Sturmian bounds for H₇⁶⁺ as a piece of the triangular lattice

Nuclei 1–7, each of charge 1, are fixed in the xy plane at (0,1), (0,3), (2,1), (2,3), (3,0), (3,2) and (3,4), with x in units of 0.3 and y in units of 0.3√3. An electron in ℝ³, at distances r₁, …, r₇ from them, has H = −½Δ − 1/r₁ − … − 1/r₇ in atomic units. We enclose its ground energy E.

Bounds are rounded outwards (lower ones down, upper ones up), and the ratios Mv/v up for E's lower bound and down for its upper one. Gaps and percentages of −E come from the printed bounds.

The point group C₂v makes the sites within {1,2}, {3,4} and {5,7} equivalent. The table gives the distances Rᵢⱼ, the potential of the other charges Zⱼ, and ⟨H⟩ (rounded up) in each nucleus's own 1s orbital. Distances, overlaps and matrices are shown rounded, but used unrounded.
site | to 1 | to 2 | to 3 | to 4 | to 5 | to 6 | to 7 | Σ Zⱼ/Rᵢⱼ | 1s energy
1 | 0 | 1.04 | 0.6 | 1.2 | 1.04 | 1.04 | 1.8 | 5.94 | −4.69
3 | 0.6 | 1.2 | 0 | 1.04 | 0.6 | 0.6 | 1.59 | 7.43 | −5.03
5 | 1.04 | 1.8 | 0.6 | 1.59 | 0 | 1.04 | 2.08 | 5.26 | −4.32
6 | 1.04 | 1.04 | 0.6 | 0.6 | 1.04 | 0 | 1.04 | 7.18 | −5.09
Site 6 gives E ≤ −5.09, and merging all 7 units of charge gives E ≥ −24.5.

In the inner product of −½Δ + k²/2, k/rᵢ = Σₙ Pᵢₙ/n, where Pᵢₙ projects on the n² Sturmians of shell n about site i (hydrogen orbitals, all with exponent k). So H ≥ −k²/2 exactly when K = Σ ZᵢPᵢₙ/n is at most k (Birman–Schwinger). Past shell N, replacing 1/n by 1/(N+1) raises K and gives a lower bound on E, while replacing it by 0 gives an upper bound. As Σₙ Pᵢₙ = 1, either leaves a finite matrix.

For N = 1, K ≤ 3.5 + ½Σ ZᵢPᵢ₁, and that sum's nonzero eigenvalues are those of Mᵢⱼ = S(Rᵢⱼ)Zⱼ, with the overlap S(R) = (1+kR)e^(−kR). For a positive v, the top one lies between the least and greatest (Mv)ᵢ/vᵢ (Collatz–Wielandt). At k = 4.4, S(0.6) = 0.260, S(1.04) = 0.058, S(1.2) = 0.032, S(1.59) = 0.0074, S(1.8) = 0.0032 and S(2.08) = 0.0011. Here are M, with its columns summed over equivalent sites, and a v:
M | 1,2 | 3,4 | 5,7 | 6 | v | Mv/v
1 | 1.058 | 0.292 | 0.061 | 0.058 | 2 | 1.643
3 | 0.292 | 1.058 | 0.267 | 0.260 | 3 | 1.690
5 | 0.061 | 0.267 | 1.001 | 0.058 | 2 | 1.549
6 | 0.115 | 0.520 | 0.115 | 1 | 3 | 1.674
So K ≤ 3.5 + 1.690/2 ≤ 4.4, and E ≥ −9.68.
For the upper bound, K ≥ Σ ZᵢPᵢ₁. At k = 2.65, S(0.6) = 0.528, S(1.04) = 0.239, S(1.2) = 0.174, S(1.59) = 0.078, S(1.8) = 0.049 and S(2.08) = 0.026. Here are M, with its columns summed over equivalent sites, and a v:
M | 1,2 | 3,4 | 5,7 | 6 | v | Mv/v
1 | 1.239 | 0.702 | 0.288 | 0.239 | 6 | 2.733
3 | 0.702 | 1.239 | 0.606 | 0.528 | 8 | 2.672
5 | 0.288 | 0.606 | 1.026 | 0.239 | 5 | 2.723
6 | 0.478 | 1.056 | 0.478 | 1 | 8 | 2.713
So K reaches 2.672 ≥ 2.65, and E ≤ −3.51125.

More shells, with k tuned, give these bounds in interval arithmetic. Only functions invariant under C₂v are needed, as the ground state is positive.
N | functions | tail 7/(N+1) | lower | upper | gap/(−E) | time
1 | 4 | 7/2 | −9.42 | −3.58 | 82% | 20 ms
2 | 15 | 7/3 | −7.49 | −5.55 | 27% | 10 ms
3 | 37 | 7/4 | −7.20 | −6.64 | 7.9% | 20 ms
4 | 73 | 7/5 | −7.15 | −6.98 | 2.4% | 20 ms
6 | 202 | 1 | −7.119 | −7.087 | 0.45% | 50 ms
8 | 430 | 7/9 | −7.114 | −7.102 | 0.17% | 0.2 s
12 | 1295 | 7/13 | −7.1115 | −7.1078 | 0.052% | 1.9 s
14 | 1988 | 7/15 | −7.1110 | −7.1085 | 0.035% | 4.8 s
From N = 8 to 14 the gap falls like N^−2.8. The upper bound passes site 6's −5.09 by N = 2. An uncertified Ritz calculation in 337 Gaussians gives −7.1099.

A cut only misprices the weight beyond it. Here, uncertified, are the N = 14 trial state's weights ⟨Pᵢₙ⟩ in percent, the Gaussians' ⟨1/rᵢ⟩ = −∂E/∂Zᵢ, and the same derivative of the N = 2 lower bound.
site | n=1 | 2 | 3 | 4 | 5 | n>5 | ⟨1/rᵢ⟩ | at N=2
1 | 17.6 | 38.7 | 30.9 | 8.6 | 2.2 | 2.0 | 1.24 | 1.38
3 | 38.1 | 38.0 | 17.6 | 4.1 | 1.1 | 1.1 | 1.59 | 1.78
5 | 7.9 | 25.7 | 34.9 | 20.2 | 6.6 | 4.7 | 0.972 | 1.19
6 | 43.9 | 42.7 | 11.2 | 1.1 | 0.5 | 0.6 | 1.71 | 1.84
So ⟨−½Δ⟩ ≈ −7.110 + 2×1.24 + 2×1.59 + 2×0.972 + 1.71 ≈ 2.2. Cutting only some sites from 8 shells to 2 drops the lower bound from −7.114 to −7.299 for {5,7} (2.6% of −E), −7.193 for {1,2} (1.1%), −7.154 for {3,4} (0.56%) and −7.122 for {6} (0.11%).

Multiplying every length by t, at N = 8, with the nuclear repulsion U ≥ 22.21/t:
t | E | gap/(−E) | E + U at least
0.25 | [−15.6311, −15.6241] | 0.045% | 73.2
0.5 | [−11.0548, −11.0464] | 0.076% | 33.3
0.75 | [−8.6265, −8.6166] | 0.11% | 20.9
1 | [−7.114, −7.102] | 0.17% | 15.0
1.25 | [−6.077, −6.062] | 0.25% | 11.6
1.5 | [−5.319, −5.302] | 0.32% | 9.48
2 | [−4.281, −4.258] | 0.54% | 6.82
E rises with t (Lieb–Simon), so each row's lower bound holds out to the next, starting from −24.5 at t = 0. That keeps E + U above hydrogen's −0.5 for all t ≤ 2.